Enclosing the natural occupation numbers of 1,2-dichlorobenzene

1,2-Dichlorobenzene, C₆H₄Cl₂, has the SMILES Clc1ccccc1Cl, whose order numbers its heavy atoms. It is held planar, with these (y, z) in Å and their images under y → −y: Cl1 (−1.58, 2.59), C2 (−0.70, 1.12), C3 (−1.39, −0.09), C4 (−0.70, −1.30). Hydrogens lie on the outer bisectors, with C–H = 1.09 Å. Ĥ is the Coulomb Hamiltonian of 10 π electrons (64 more are frozen) in 8 orbitals: π₁² π₂² π₃² π₄² π₅² of Hartree–Fock (RHF) in cc-pVDZ, and the 3 virtual π combinations closest to the STO-3G space. Its rounded integrals define a finite-basis problem, not the continuum one. Energies are in mEh, with totals counted from E(RHF) = −1148.555 Eh. The Fock levels are π₁ −575 (22% each on C2 and C7), π₂ −492 (43% each on Cl1 and Cl8), π₃ −471 (24% each on Cl1 and Cl8), π₄ −353 (31% each on C3 and C6), π₅ −339 (20% each on C2 and C7), π₆ 204 (25% each on C2 and C7), π₇ 213 (33% each on C3 and C6) and π₈ 434 (19% each on C4 and C5). Percentages are uncertified weights of orbitals on atoms and, below, of vectors in excitations i → a of the RHF determinant (only the largest are listed).

ψ is the lowest of 600 ¹A₁ states (in C₂v), and n₁ ≥ … ≥ n₈ are the eigenvalues of its spin-summed one-electron density matrix. Given sharp floors L under its energy and β under the next level, bound them from the energies E and occupations of trial states φ: configuration interaction truncated by excitation rank. Bounds are rounded outwards. Widths are taken from the printed bounds; other table entries, intermediate steps and diagnostics use unrounded values.

As an exception, sums of occupations come from their rounded bounds. The margin (±) from Weyl's inequality is rounded up.

The second ¹A₁ level (39% π₄ → π₆), rounded down, is β = 169. A verified Cholesky factorization of Ĥ − β plus a rank-one term proves that only ψ lies below it (this step needs the whole matrix, and is not timed below). A converged Temple bound gives L ≈ −67.56143. By Eckart, the angle between φ and ψ has sin²θ ≤ (E − L)/(β − L). Half of any orbital's occupation is a probability, sin²α, and no measurement separates two states by more than their angle, so α moves by at most θ. By min–max this holds for each n_k.

CISD lies 4.0604 above L, so θ ≤ arcsin √(4.0604/236.561) ≈ 0.1314. Its n₆ = 0.0669 has α = 0.1840, so ψ's lies between 2 sin²(0.1840 − θ) and 2 sin²(0.1840 + θ), in [0.005, 0.193]. Its n₅ = 1.9342 has α = 1.3884, so ψ's lies between 2 sin²(1.3884 − θ) and 2 sin²(1.3884 + θ), in [1.809, 1.995]. Weyl's inequality with the trace distance gives only n₆ = 0.0669 ± 0.263, which does not even prove it positive. The last column divides by the uncertified true n₆ = 0.0802.
φ | dimension | ms to find φ | E − L | θ ≤ | true θ (uncertified) | n₅ of φ | of ψ | n₆ of φ | of ψ | width/n₆
RHF | 1 | <0.1 | 67.6 | 0.564 | 0.31 | 2 | [1.428, 2] | 0 | [0, 0.572] | 7.1
CISD | 72 | 0.4 | 4.06 | 0.132 | 0.059 | 1.9342 | [1.809, 1.995] | 0.0669 | [0.005, 0.193] | 2.3
CISDT | 236 | 2 | 3.15 | 0.116 | 0.050 | 1.9312 | [1.822, 1.990] | 0.0699 | [0.010, 0.179] | 2.1
CISDTQ | 461 | 9 | 0.0330 | 0.0119 | 0.0037 | 1.9213 | [1.911, 1.931] | 0.0800 | [0.071, 0.090] | 0.24
CISDTQ5 | 572 | 15 | 0.0307 | 0.0114 | 0.0035 | 1.9212 | [1.912, 1.930] | 0.0800 | [0.071, 0.090] | 0.24

With CISDTQ5's θ ≤ 0.0114:
occupation | φ's natural orbital | in φ | α | in ψ
n₁ | 47% π₃ | 1.9998 | 1.5612 | [1.99912, 2]
n₂ | 93% π₂ | 1.9995 | 1.5544 | [1.9984, 2]
n₃ | 56% π₁ | 1.9656 | 1.4393 | [1.959, 1.972]
n₄ | 93% π₄ | 1.9226 | 1.3728 | [1.913, 1.932]
n₅ | 87% π₅ | 1.9212 | 1.3710 | [1.912, 1.930]
n₆ | 100% π₆ | 0.0800 | 0.2014 | [0.071, 0.090]
n₇ | 100% π₇ | 0.0787 | 0.1997 | [0.070, 0.088]
n₈ | 100% π₈ | 0.0325 | 0.1278 | [0.026, 0.039]

The weak occupations, from n₆ on, add up to [0.167, 0.217], while 10 less the others gives [0.166, 0.219]. Between 0.02 and 1.98, a common rule for choosing active orbitals, lie n₃ to n₈, and provably no others. Lowering L by 0.1 would widen n₆ to [0.062, 0.100], by 1 to [0.036, 0.140] and by 10 to [0, 0.310].